A particle in a convex hexagon

The vertices are A(0, 0), B(3, 0), C(3, 1), D(2, 2), E(1, 2) and F(0, 1). Bound the lowest eigenvalue λ of the continuum −∇² with hard walls.

Bounds are rounded outwards (lower ones down, upper ones up), and mean energies are rounded up. Gaps and errors come from the printed bounds.

Each side has a linear function d that vanishes on it, and a point's distance from it is d/|∇d|.

side | function | length | value at (3/2, 1) | length/distance
AB | d₁ = y | 3 | 1 | 3
BC | d₂ = 3 − x | 1 | 3/2 | 2/3
CD | d₃ = 4 − x − y | √2 | 3/2 | 4/3
DE | d₄ = 2 − y | 1 | 1 | 1
EF | d₅ = x + 1 − y | √2 | 3/2 | 4/3
FA | d₆ = x | 1 | 3/2 | 2/3

The area is S = 5, the perimeter P = 8.8284, and the last column adds up to Q = 8.0000. As d₁ + d₄ = 2, the inradius is R ≤ 2/(1 + 1) ≤ 1.000. With j = 2.4048255… the first zero of J₀, the classical inequalities for convex regions give:

name | inequality | bound
Hersch | λ ≥ (π/2R)² | 2.467
Makai | λ ≥ (πP/4S)² | 1.923
Faber–Krahn | λ ≥ πj²/S | 3.633
Pólya–Szegő | λ ≤ j²Q/2S | 4.627
Pólya | λ ≤ (πP/2S)² | 7.693

Next, |∇ψ|² = (∂yψ)² + (∂xψ)². The longest chords in these directions are 2×(0, 1) (between E and (1, 0)) and 3×(1, 0) (between F and C). On a chord t×v, the squared derivative along v costs at least π²/t², so λ ≥ π²(1/4 + 1/9) ≥ 3.564.

Barta's bound is the infimum of −∇²φ/φ for a positive φ. With φ = d₁ d₂^0.8 d₃^0.3 d₄^0.8 d₅^0.3 d₆^0.8 that ratio is

0.16/d₂² + 0.42/d₃² + 0.16/d₄² + 0.42/d₅² + 0.16/d₆² + 0.6/(d₁d₃) + 1.6/(d₁d₄) + 0.6/(d₁d₅) − 0.48/(d₂d₃) + 0.48/(d₂d₅) + 1.28/(d₂d₆) − 0.48/(d₃d₄) + 0.48/(d₃d₆) − 0.48/(d₄d₅) − 0.48/(d₅d₆).

Exact Bernstein coefficients on 16 triangles show it to be at least 2.96. At (1.5, 1.2), where d = (1.2, 1.5, 1.3, 0.8, 1.3, 1.5), it is 2.971. This bound is below Faber–Krahn's.

Crouzeix–Raviart elements prove λ₂ ≥ 8.38, so Temple's bound is mean − variance/(8.38 − mean). The trial states are d₁d₂d₃d₄d₅d₆ times a polynomial. The mean energy and variance below belong to the polynomial that is best for Temple, and Rayleigh's upper bound has its own.

degree | terms | mean | variance | Temple | Rayleigh | gap/Rayleigh | time
0 | 1 | 5.727 | 30.6 | no bound | 5.727 | – | 9 ms
1 | 3 | 4.544 | 5.975 | 2.986 | 4.443 | 33% | 10 ms
2 | 6 | 4.3937 | 5.305 | 3.062 | 4.276 | 28% | 10 ms
4 | 15 | 4.314 | 3.835 | 3.370 | 4.195 | 20% | 20 ms
6 | 28 | 4.252 | 2.56 | 3.631 | 4.179 | 13% | 40 ms
8 | 45 | 4.224 | 1.98 | 3.747 | 4.1745 | 10% | 50 ms

Lehmann–Goerisch with 516 quintic finite-element functions gives 4.171334 ≤ λ ≤ 4.171349. Measured from the latter, Temple's error at degree 8 is about 130 times Rayleigh's. At F, with 135.0°, ψ grows as r^1.33, but these polynomials as r².